Seven s and d bosons between the U(5) and SU(3) limits: the lowest L = 2 level

In the interacting boson model of a nucleus, seven bosons occupy one s and five d states. With n_d the number of d bosons, d̃_m = (−1)^m d_(−m) and T_k = [d† × d̃] coupled to rank k,
H = 55 n_d − Q·Q, Q = d†s + s†d̃ − (√7/2) T₂,
in units of the quadrupole strength. Bound E, the lowest energy with angular momentum L = 2.

After allowing for any numerical error, bounds are rounded outwards (lower ones down, upper ones up), and gaps come from the printed numbers. In the pair matrices, diagonal elements are rounded down, and the others away from zero.

Q is a generator of SU(3), and Q·Q = C/2 − 3L(L + 1)/8, with the Casimir C = λ² + μ² + λμ + 3λ + 3μ. So at L = 2, H = f − 0.5 C, with f = 55 n_d + 2.25, and E is at least the sum of the parts' minima. This L needs n_d ≥ 1, so f ≥ 57.25. With C ≤ 14·17 (at λ = 14, μ = 0), E ≥ 57.25 − 119 ≥ −61.75.

H is also a sum over 21 pairs, once one-body terms are shared among 6 partners. On the pair states (s², d²) of spin 0, (sd, d²) of spin 2 and d² of spin 4, the pair Hamiltonian, rounded so that its lowest eigenvalues can only fall, is [−1.6667, −4.4722; −4.4722, 13.9166], [5.875, 3.7417; 3.7417, 18.1666] and 16.4166, with lowest eigenvalues ≥ −2.859, 4.8255 and 16.4166. So E ≥ 21·(−2.859) ≥ −60.04. Fixing ⟨L·L⟩ = 6 gives −35.87. That optimum is no state, since its unrounded moments give ⟨T₃·T₃⟩ ≈ −0.14.

Squares of one-body operators can't be negative, so they can be subtracted from H first, as can any multiple of L·L − 6, which vanishes in this sector. The best choice, rounded, is O₁†·O₁ + 1.672 (L·L − 6), with O₁ = −0.3 d†s + 2.17 s†d̃ + 0.12 (√7/2) T₂. The pair matrices become [−1.339, −1.5608; −1.5608, 29.4859], [−0.9823, 3.3219; 3.3219, 23.7651] and −1.4181, with lowest eigenvalues ≥ −1.4179, −1.4205 and −1.4181. So E ≥ 21·(−1.4205) ≥ −29.84. Unrounded, the bound is −29.78. Reoptimized, it falls to −35.63 without the squares of rank 2, while any other one kind can be left out to these digits.

The lowest L = 2 states of the three symmetry limits, and diagonalization (64 states), give upper bounds. The relaxations' moments are uncertified.
source | bound on E | ⟨n_d⟩ | ⟨n_d²⟩ | ⟨Q·Q⟩
U(5) vibrator | ≤ 10.26 | 1.00 | 1.00 | 44.75
O(6) γ-soft rotor | ≤ 74.14 | 2.87 | 10.11 | 83.99
SU(3) rotor | ≤ 124.41 | 4.38 | 20.94 | 116.75
diagonalization | ≤ 3.50 | 1.15 | 1.58 | 59.89
with squares (30 ms) | ≥ −29.78 | 0.29 | 1.65 | 45.46
pairs and L·L (20 ms) | ≥ −35.87 | 0.42 | 2.92 | 58.82
So −29.78 ≤ E ≤ 3.50, with the lower bound from the unrounded squares, which aren't printed. Relative to the quadrupole energy 59.89, the gaps are 109% for the separate Casimirs, 66% for pairs with ⟨L·L⟩ fixed and 56% with squares. Those last two fix only the mean of L·L, and mixing 1/35 of the true L = 14 level into the L = 0 one meets that at the energy (1/35)·344.75 + (34/35)·(−39.69) ≈ −28.71, which no positivity condition could exclude.

Two lower bounds and the upper bound, for even L up to 8:
L | Casimirs | with squares | E ≤
0 | −119.00 | −39.74 | −39.69
2 | −61.75 | −29.78 | 3.50
4 | −1.50 | −6.28 | 49.87
6 | 61.75 | 32.31 | 100.24
8 | 128.00 | 87.27 | 154.87
E(2) − E(0) lies between 9.91 and 43.24, and the ratio [E(4) − E(0)]/[E(2) − E(0)] between 0.88 and 9.04.